Conditions for an energy difference from 2-RDM bounds: 7 electrons in 6 orbitals of CH₂=CH···F···NHCH₃ with F 1.56 Å from C2 and 1.97 Å from N

The reacting complex CH₂=CH···F···NHCH₃, with F 1.56 Å from C2 and 1.97 Å from N, in a straight line. Bond lengths in Å: C2–C3 1.32. We keep 7 electrons in 6 atom-centred combinations of ROHF/6-31G orbitals of the doublet, and freeze the other 34. They are 1 = sp(F→C2), 2 = sp(C2→F), 3 = p(F), 4 = p(C2), 5 = p(C3), 6 = p(N).

H = Σ h_pq E_pq + ½ Σ (pq|rs)(E_pq E_rs − δ_qr E_ps), where E_pq = a_p†a_q + b_p†b_q, and a and b annihilate up and down electrons. Our bounds are for this finite model, defined by these rounded integrals, with h_pq = h_qp, (pq|rs) = (qp|rs) = (rs|pq) and all others zero. All energies are in millihartree.
h11 = −3936, h22 = −2687, h33 = −3618, h44 = −2336, h55 = −1738, h66 = −1727, h12 = −298, h13 = 7, h14 = −1, h15 = 1, h16 = 63, h23 = 9, h24 = −2, h26 = 9, h34 = 23, h35 = 1, h36 = −1, h45 = −114, h56 = 2
(11|11) = 1057, (11|22) = 468, (11|33) = 855, (11|44) = 351, (11|55) = 220, (11|66) = 274, (22|22) = 724, (22|33) = 391, (22|44) = 586, (22|55) = 317, (22|66) = 172, (33|33) = 895, (33|44) = 310, (33|55) = 205, (33|66) = 280, (44|44) = 625, (44|55) = 331, (44|66) = 152, (55|55) = 609, (55|66) = 121, (66|66) = 680
(12|12) = 13, (13|13) = 63, (14|14) = 1, (15|15) = 1, (16|16) = 2, (23|23) = 4, (24|24) = 51, (25|25) = 2, (26|26) = 1, (34|34) = 1, (36|36) = 2, (45|45) = 5
(11|12) = −14, (11|16) = 11, (11|23) = −1, (11|26) = −4, (11|34) = 4, (11|35) = −2, (11|36) = 1, (11|45) = −9, (11|46) = 1, (11|56) = −1, (22|12) = 19, (22|13) = −1, (22|16) = 2, (22|23) = −2, (22|45) = −16, (33|12) = −17, (33|16) = 9, (33|26) = −4, (33|34) = 6, (33|35) = −2, (33|36) = 1, (33|45) = −7, (33|46) = 1, (33|56) = −1, (44|12) = 2, (44|16) = 1, (44|34) = 3, (44|45) = −11, (55|12) = −4, (55|13) = −5, (55|16) = 1, (55|23) = −6, (55|34) = 1, (55|35) = −1, (55|45) = −10, (66|12) = −6, (66|16) = 3, (66|24) = 1, (66|26) = −9, (66|34) = 1, (66|45) = −1
(12|16) = −1, (12|34) = −2, (13|14) = −1, (13|23) = 1, (13|24) = −5, (13|36) = −4, (13|45) = −1, (14|23) = −1, (14|24) = 1, (23|24) = −3, (23|45) = −1, (24|25) = −4

Let Δ be the energy of the lowest triplet with 6 electrons less that of the lowest doublet with 7, which is an ionization energy within these orbitals. The difference of two lower bounds only estimates Δ. A rigorous window takes each lower bound against the other state's upper bound, so its width is the sum of the two gaps. Which conditions narrow it? The variational 2-RDM (two-electron reduced density matrix) lower bound, or bootstrap, is a semidefinite program. Its unknowns are the one- and two-body moments (expectation values), and it minimizes ⟨H⟩ under conditions that the true state meets. The moments that it finds, the minimizer, need not be those of any state. They can be taken real, and averaged over spin rotations. For an open shell, averaging over rotations makes the program smaller but the bound weaker. We start with the sum rules ⟨N⟩ = 7, ⟨E_pq N⟩ = 7⟨E_pq⟩ and ⟨S²⟩ = ¾ for the doublet, or ⟨N⟩ = 6, ⟨E_pq N⟩ = 6⟨E_pq⟩ and ⟨S²⟩ = 2 for the triplet, and with ⟨O†O⟩ ≥ 0 for every O that removes two electrons (the P condition), adds two (Q) or moves one (G). At each step we try further conditions, going on to larger ones, up to a limit, if none gains much. We shortlist them by their results, and from that list keep for both states the cheapest that narrows the window at least half as much as the best. Where a cost differs between the states we give the larger.

For orbital 1, say, α1 = a1†a1, β1 = b1†b1, α1′ = 1 − α1, n1 = E11, m1 = 2 − n1, q1 = n1 − 1, S1 is its spin, and s1 projects on single occupation. Numbers are computed in floating point unless they are called proved. Proved bounds are rounded outwards. Unproved energies and gains can be off by 1 in their last digit, as we round them so that they add up. Working uses the printed numbers, an expectation value given without working uses the unrounded moments, and a 0 may be a small number rounded.

The upper bounds come from trial states. Their main configurations are given as the number of electrons in each orbital, with their weights rounded down.
With 7 electrons, the lowest doublet eigenvector is at −12580.986, with 112111 37.0%, 202111 27.5%, 112021 8.2%, 112201 7.5%, 202201 6.5%, 202021 5.1%.
With 6 electrons, the lowest triplet eigenvector is at −12158.483, with 112011 28.1%, 112101 26.0%, 202101 14.9%, 202011 13.5%, 022011 4.3%, 022101 3.2%.
They put Δ at 422.503.

Step 1. P, Q and G leave gaps of 3.220 and 7.860. So the difference of the two lower bounds has an error of −4.640, and the window on Δ has width 11.080.

We look at the doublet. We show a few of the moments, rounded, in units of 10⁻⁴. We mostly pick ones that differ a lot from the trial state's, or that a test below depends on.
moment | meaning | trial state | minimizer
q1q6 | excess electrons in sp(F→C2) times excess electrons in p(N) | −108 | −134
S1·S6 | spin correlation of sp(F→C2) and p(N) | −191 | −479
S2·S4 | spin correlation of sp(C2→F) and p(C2) | 167 | 273
S2·S5 | spin correlation of sp(C2→F) and p(C3) | −177 | −268
S5·S6 | spin correlation of p(C3) and p(N) | −33 | 171
E61 | an electron from sp(F→C2) to p(N) | −1321 | −1456
E42² | a pair from sp(C2→F) to p(C2) | −57 | −192
Against the trial state, the minimizer changes the terms of H that move no electrons by −3.91. Among the others, it saves most on moving an electron from sp(F→C2) to p(N) (−2.71).

To find the numbered tests, we scan thousands of simple inequalities at the minimizer, and pick a few that it breaks, favouring short ones with a large estimated gain.

(1) X = α1 + α2 + α6 − 1 takes integer values, so X(X − 1) ≥ 0.
⟨½X(X − 1)⟩ = ⟨1 − α1 − α2 − α6 + α1α2 + α1α6 + α2α6⟩ = 10000 − 6746 − 3286 − 4980 + 77 + 3170 + 1694 = −71, which is impossible. The trial state gives 4.4.

We look at the triplet.
moment | meaning | trial state | minimizer
m3 | holes in p(F) | 628 | 973
q4q5 | excess electrons in p(C2) times excess electrons in p(C3) | −207 | −370
S2·S5 | spin correlation of sp(C2→F) and p(C3) | 96 | 147
S4·S5 | spin correlation of p(C2) and p(C3) | −192 | −548
E54 | an electron from p(C2) to p(C3) | 5115 | 5281
Against the trial state, the minimizer changes the terms of H that move no electrons by −8.81. Among the others, it saves most on moving an electron from p(C2) to p(C3) (−5.28), then an electron from sp(F→C2) to p(N) (−3.24), then an electron from p(F) to p(C2) (−1.85).

Erdahl's T2 condition is ⟨O†O + OO†⟩ ≥ 0 for any sum O of products of a creator followed by two annihilators. The three-body terms cancel.
(2) This tests the amplitude for moving an electron from sp(C2→F) to p(N) with the T2 operators u = a5†a1a2, v = a5†a1a6 and w = b5†a2b6, writing (u,v) for ⟨u†v + vu†⟩.
(u,u) = ⟨α1α2α5′ + α1′α2′α5⟩ = ⟨α5 + α1α2 − α1α5 − α2α5⟩ = 2756 + 186 − 1753 − 1124 = 65
(v,v) = ⟨α1α5′α6 + α1′α5α6′⟩ = ⟨α5 − α1α5 + α1α6 − α5α6⟩ = 2756 − 1753 + 2821 − 1607 = 2217
(w,w) = ⟨α2β5′β6 + α2′β5β6′⟩ = ⟨β5 − α2β5 + α2β6 − β5β6⟩ = 2756 − 1026 + 1572 − 1607 = 1695
(u,v) = ⟨a6†a2α1 − a6†a2α5⟩ = 696 − 258 = 438
(u,w) = ⟨−a5†b6†b5a1⟩ = −84
(v,w) = 0
For O = 20u − 4v + w, (O,O) = 400(65) + 16(2217) + 1695 − 160(438) + 40(−84) − 8(0) = −10273, which is impossible. The trial state gives 6573. Mixing in 10273/16846 ≈ 61% of the trial state would repair it, so alone it can close at most that much of the gap.

(3) X = −q4 − q5, or 2 less the electrons in p(C2) and p(C3), takes integer values, so X² ≥ X.
⟨X⟩ = ⟨−q4 − q5⟩ = −(−4273) − (−4489) = 8762
⟨X²⟩ = ⟨2 − s4 − s5 + 2 q4q5⟩ = 20000 − 5210 − 5442 + 2(−370) = 8608
⟨½X(X − 1)⟩ = ½(8608) − ½(8762) = −77, which is impossible. The trial state gives 2.

T1 is like T2, but for products of three annihilators. T2′ extends T2 by letting each of its two squares add its own single annihilators, on any of the same orbitals, to O. Braces limit O to some orbitals. Three sets in braces give the orbitals for each of O's three factors. We can ask that a few orbitals have a positive reduced density matrix, with only the electron numbers and spins that the other orbitals can complete. Its higher moments are new unknowns, shared with any other condition on those orbitals.
A condition's cost is its number of Lagrange multipliers: one for an equation or inequality, and r(r + 1)/2 for each spin block with r rows, which makes 2034 for P, Q and G. Its gain is the rise in the bound when we add it and solve again.
To search for good orbitals for a type of condition, we estimate the gains of many choices for one state, solve with up to three of the most promising, and list the best for that state. Other candidates may just take the orbitals of a numbered test. In all we solve with 19 conditions, and list 10.
condition | cost | doublet's gain | triplet's gain | error | width
(1) alone | 1 | 0.122 | 0.000 | −4.762 | 10.958
(2) alone | 1 | 0.000 | 0.215 | −4.425 | 10.865
(3) alone | 1 | 0.000 | 0.709 | −3.931 | 10.371
density matrix of {4,5} | 15 | 0.003 | 1.019 | −3.624 | 10.058
T2 on {1,2} | 39 | 0.000 | 0.000 | −4.640 | 11.080
T2′ on {1,2} | 81 | 0.000 | 0.000 | −4.640 | 11.080
density matrix of {1,2,6} | 104 | 0.804 | 2.075 | −3.369 | 8.201
T2 on {4,5,6}†{1,2}{1,6} | 276 | 0.554 | 2.006 | −3.188 | 8.520
T1 on {2,4}{1,4,5}{4,5,6} | 345 | 0.972 | 2.847 | −2.765 | 7.261
T1 on {1,2,4}{1,2,4}{2,4,5,6} | 379 | 1.339 | 1.987 | −3.992 | 7.754
We keep the density matrix of {1,2,6}, and the gaps become 2.416 and 5.785.

Step 2. The triplet has the larger gap.
moment | meaning | trial state | minimizer
m3 | holes in p(F) | 628 | 947
s4 | p(C2) singly occupied | 4982 | 5220
q4q5 | excess electrons in p(C2) times excess electrons in p(C3) | −207 | −379
S4·S5 | spin correlation of p(C2) and p(C3) | −192 | −492
E54 | an electron from p(C2) to p(C3) | 5115 | 5209

The negative eigenvalues of the whole T1 matrix, over spin orbitals, add up to −1314 in those units, with most weight on products of the orbitals 125 (13%), 124 (11%), 455 (8%) and 366 (8%). Those of T2 add up to −4332, led by 4†12 (5%), 5†12 (4%), 2†25 (3%) and 2†24 (3%).

(4) X = α4 + β4 + α5 + β5 − α3′ − 1 takes integer values, so X(X − 1) ≥ 0.
⟨½X(X − 1)⟩ = ⟨1 + 2 α3′ − α4 − β4 − α5 − β5 − α3′α4 − α3′β4 − α3′α5 − α3′β5 + α4β4 + α4α5 + β4α5 + α4β5 + β4β5 + α5β5⟩ = 10000 + 2(473) − 2842 − 2842 − 2743 − 2743 − 377 − 202 − 107 − 202 + 232 + 34 + 362 + 362 + 34 + 27 = −61, which is impossible. The trial state gives 4.5.

(5) This tests the amplitude for moving an electron from p(C2) to p(C3) with the T1 operators u = a4b4a5 and v = a4a5b5.
(u,u) = ⟨α4β4α5 + α4′β4′α5′⟩ = ⟨1 − α4 − β4 − α5 + α4β4 + α4α5 + β4α5⟩ = 10000 − 2842 − 2842 − 2743 + 232 + 34 + 362 = 2201
(v,v) = ⟨α4α5β5 + α4′α5′β5′⟩ = ⟨1 − α4 − α5 − β5 + α4α5 + α4β5 + α5β5⟩ = 10000 − 2842 − 2743 − 2743 + 34 + 362 + 27 = 2095
(u,v) = ⟨b5†b4 − b5†b4α4 − b5†b4α5⟩ = 2604 − 265 − 95 = 2244
For O = u − v, (O,O) = 2201 + 2095 − 2(2244) = −192, which is impossible. The trial state gives 16.6.

Doublet or quartet limits O to that spin.
We solve with 14 conditions, and list 7.
condition | cost | doublet's gain | triplet's gain | error | width
(5) alone | 1 | 0.000 | 1.221 | −2.148 | 6.980
T2 on {1,2} | 39 | 0.000 | 0.000 | −3.369 | 8.201
density matrix of {3,4,5} | 104 | 0.103 | 1.497 | −1.975 | 6.601
T2 on {4,5}†{2,6}{1,2,6} | 157 | 0.543 | 1.768 | −2.144 | 5.890
doublet T2 on {1,2,6}†{3,4}{4,5} | 231 | 0.617 | 0.436 | −3.550 | 7.148
T1 on {1,5}{2,4,6}{4,5,6} | 370 | 0.796 | 1.970 | −2.195 | 5.435
T2′ on {4,5}†{2,6}{1,2,6} | 372 | 0.575 | 1.807 | −2.137 | 5.819
We keep the density matrix of {3,4,5}, and the gaps become 2.313 and 4.288.

Step 3. The triplet has the larger gap.
moment | meaning | trial state | minimizer
q2q4 | excess electrons in sp(C2→F) times excess electrons in p(C2) | 758 | 546
S2·S4 | spin correlation of sp(C2→F) and p(C2) | 185 | 303
S4·S5 | spin correlation of p(C2) and p(C3) | −192 | −402
E54 | an electron from p(C2) to p(C3) | 5115 | 5184
E61 | an electron from sp(F→C2) to p(N) | −1678 | −1790

(6) This tests the amplitude for moving an electron from sp(C2→F) to p(N) with the T1 operators u = a1a2b4, v = a1b4a6 and w = a1b2a4.
(u,u) = ⟨α1α2β4 + α1′α2′β4′⟩ = ⟨1 − α1 − α2 − β4 + α1α2 + α1β4 + α2β4⟩ = 19
(v,v) = ⟨α1β4α6 + α1′β4′α6′⟩ = ⟨1 − α1 − β4 − α6 + α1β4 + α1α6 + β4α6⟩ = 1898
(w,w) = ⟨α1β2α4 + α1′β2′α4′⟩ = ⟨1 − α1 − β2 − α4 + α1β2 + α1α4 + β2α4⟩ = 2622
(u,v) = ⟨a6†a2 − a6†a2α1 − a6†a2β4⟩ = −213
(u,w) = ⟨−a2†b4†b2a4⟩ = 202
(v,w) = ⟨a6†b4†b2a4⟩ = −106
For O = 16u + 2v − w, (O,O) = 256(19) + 4(1898) + 2622 + 64(−213) − 32(202) − 4(−106) = −4594, which is impossible. The trial state gives 3359.

We solve with 20 conditions, and list 9.
condition | cost | doublet's gain | triplet's gain | error | width
(6) with any coefficients | 6 | 0.168 | 0.124 | −2.019 | 6.309
T2 on {1,2} | 39 | 0.000 | 0.000 | −1.975 | 6.601
T2′ on {1,2} | 81 | 0.000 | 0.000 | −1.975 | 6.601
doublet T2 on {4,5}†{1,6}{2,6} | 105 | 0.409 | 1.130 | −1.254 | 5.062
T2′ on {4,5}†{2}{1,2} | 108 | 0.000 | 0.224 | −1.751 | 6.377
T1 on {1,3,4}{2,4,5}{2,4,5} | 328 | 0.795 | 0.311 | −2.459 | 5.495
T2′ on {4,5,6} | 606 | 0.002 | 0.020 | −1.957 | 6.579
T2′ on {3,4,5}†{2,6}{1,2,6} | 711 | 0.662 | 1.449 | −1.188 | 4.490
T1 on {1,2,4,5,6} | 875 | 1.191 | 1.418 | −1.748 | 3.992
We keep doublet T2 on {4,5}†{1,6}{2,6}, and the gaps become 1.904 and 3.158.

Step 4. The triplet has the larger gap.
moment | meaning | trial state | minimizer
m3 | holes in p(F) | 628 | 836
S1·S4 | spin correlation of sp(F→C2) and p(C2) | −160 | −259
S4·S5 | spin correlation of p(C2) and p(C3) | −192 | −334
E43 | an electron from p(F) to p(C2) | −2542 | −2747
E61 | an electron from sp(F→C2) to p(N) | −1678 | −1762

We solve with 20 conditions, and list 9.
condition | cost | doublet's gain | triplet's gain | error | width
T2 on {3,4,5}†{1,6}{2,6} | 276 | 0.014 | 0.144 | −1.124 | 4.904
T2 on {1,2,3} | 423 | 0.000 | 0.000 | −1.254 | 5.062
T2 on {1,2,4}†{4,5}{1,3,5} | 681 | 0.418 | 0.003 | −1.669 | 4.641
T2′ on {3,4,5}†{2,6}{1,2,6} | 711 | 0.253 | 0.319 | −1.188 | 4.490
density matrix of {1,2,4,6} | 846 | 1.279 | 1.563 | −0.970 | 2.220
T1 on {1,2,3,4,5} | 875 | 0.594 | 0.293 | −1.555 | 4.175
T1 on {1,3,4}{2,4,6}{2,4,5,6} | 981 | 0.630 | 0.360 | −1.524 | 4.072
quartet T2 on {1,2,3,4,5,6}†{1,3,4,5}{2,3,4,5} | 1830 | 0.485 | 0.072 | −1.667 | 4.505
all of T1 | 2695 | 1.122 | 1.188 | −1.188 | 2.752
We keep the density matrix of {1,2,4,6}, and the gaps become 0.625 and 1.595.

Step 5. The triplet has the larger gap.
moment | meaning | trial state | minimizer
S1·S5 | spin correlation of sp(F→C2) and p(C3) | −40 | 35
S3·S4 | spin correlation of p(F) and p(C2) | −218 | −245
S4·S5 | spin correlation of p(C2) and p(C3) | −192 | −287
E43 | an electron from p(F) to p(C2) | −2542 | −2693
E54 | an electron from p(C2) to p(C3) | 5115 | 5165

(7) This tests the amplitude for moving an electron from p(C3) to p(N) with the T1 operators u = a3a4a5 and v = a3a4a6.
(u,u) = ⟨α3α4α5 + α3′α4′α5′⟩ = ⟨α3′ − α3′α4 − α3′α5 + α4α5⟩ = 379 − 318 − 100 + 39 = 0
(v,v) = ⟨α3α4α6 + α3′α4′α6′⟩ = ⟨α3′ − α3′α4 − α3′α6 + α4α6⟩ = 379 − 318 − 136 + 1701 = 1626
(u,v) = ⟨−a6†a5α3′ + a6†a5α4⟩ = −2 + 72 = 70
For O = 20u − v, (O,O) = 400(0) + 1626 − 40(70) = −1174, which is impossible. The trial state gives 1487.

We solve with 19 conditions, and list 9.
condition | cost | doublet's gain | triplet's gain | error | width
(7) with any coefficients | 3 | 0.000 | 0.025 | −0.945 | 2.195
T1 on {3}{4}{5,6} | 13 | 0.000 | 0.025 | −0.945 | 2.195
T2′ on {2,4,5} | 606 | 0.090 | 0.000 | −1.060 | 2.130
T1 on {3,4,5}{3,4,5}{1,2,3,6} | 616 | 0.192 | 0.233 | −0.929 | 1.795
T2 on {1,2,3,6}†{3,4,5}{3,4,5} | 744 | 0.107 | 0.214 | −0.863 | 1.899
doublet T2 on {1,3,4,5,6}†{4,5}{1,3,4,5} | 1830 | 0.019 | 0.128 | −0.861 | 2.073
T2 on {3,4,5,6} | 2380 | 0.008 | 0.113 | −0.865 | 2.099
all of T1 | 2695 | 0.350 | 0.497 | −0.823 | 1.373
T2 on {1,2,3,4,5,6}†{4,5}{1,2,3,4,5} | 5559 | 0.314 | 0.402 | −0.882 | 1.504
We keep T1 on {3,4,5}{3,4,5}{1,2,3,6}, and the gaps become 0.433 and 1.362.

In one more step we find no promising test that differs much from the earlier ones. We solve with 12 conditions, but the one that we would keep narrows the window by only 10%. We stop without it.

For comparison, P, Q and G would leave 0.884 and 2.186 with all of T1 at a cost of 2695, or 0.067 and 0.667 with all of T2′ at a cost of 30201.

For the member of the multiplet with Sz = S, which S₊ annihilates, instead of the average over rotations, P, Q and G alone would cost 5772 and leave an energy gap of 2.024 for the doublet and 0.961 for the triplet.

For the conditions that we kept, the Lagrange multipliers write H as a constant plus terms with nonnegative expectation values (a sum-of-squares certificate, too long to print). Rounding them and the trial states, checking in exact arithmetic and rounding the result outwards proves −12581.420 ≤ E(doublet) ≤ −12580.986 and −12159.846 ≤ E(triplet) ≤ −12158.483.
So 421.140 ≤ Δ ≤ 422.937.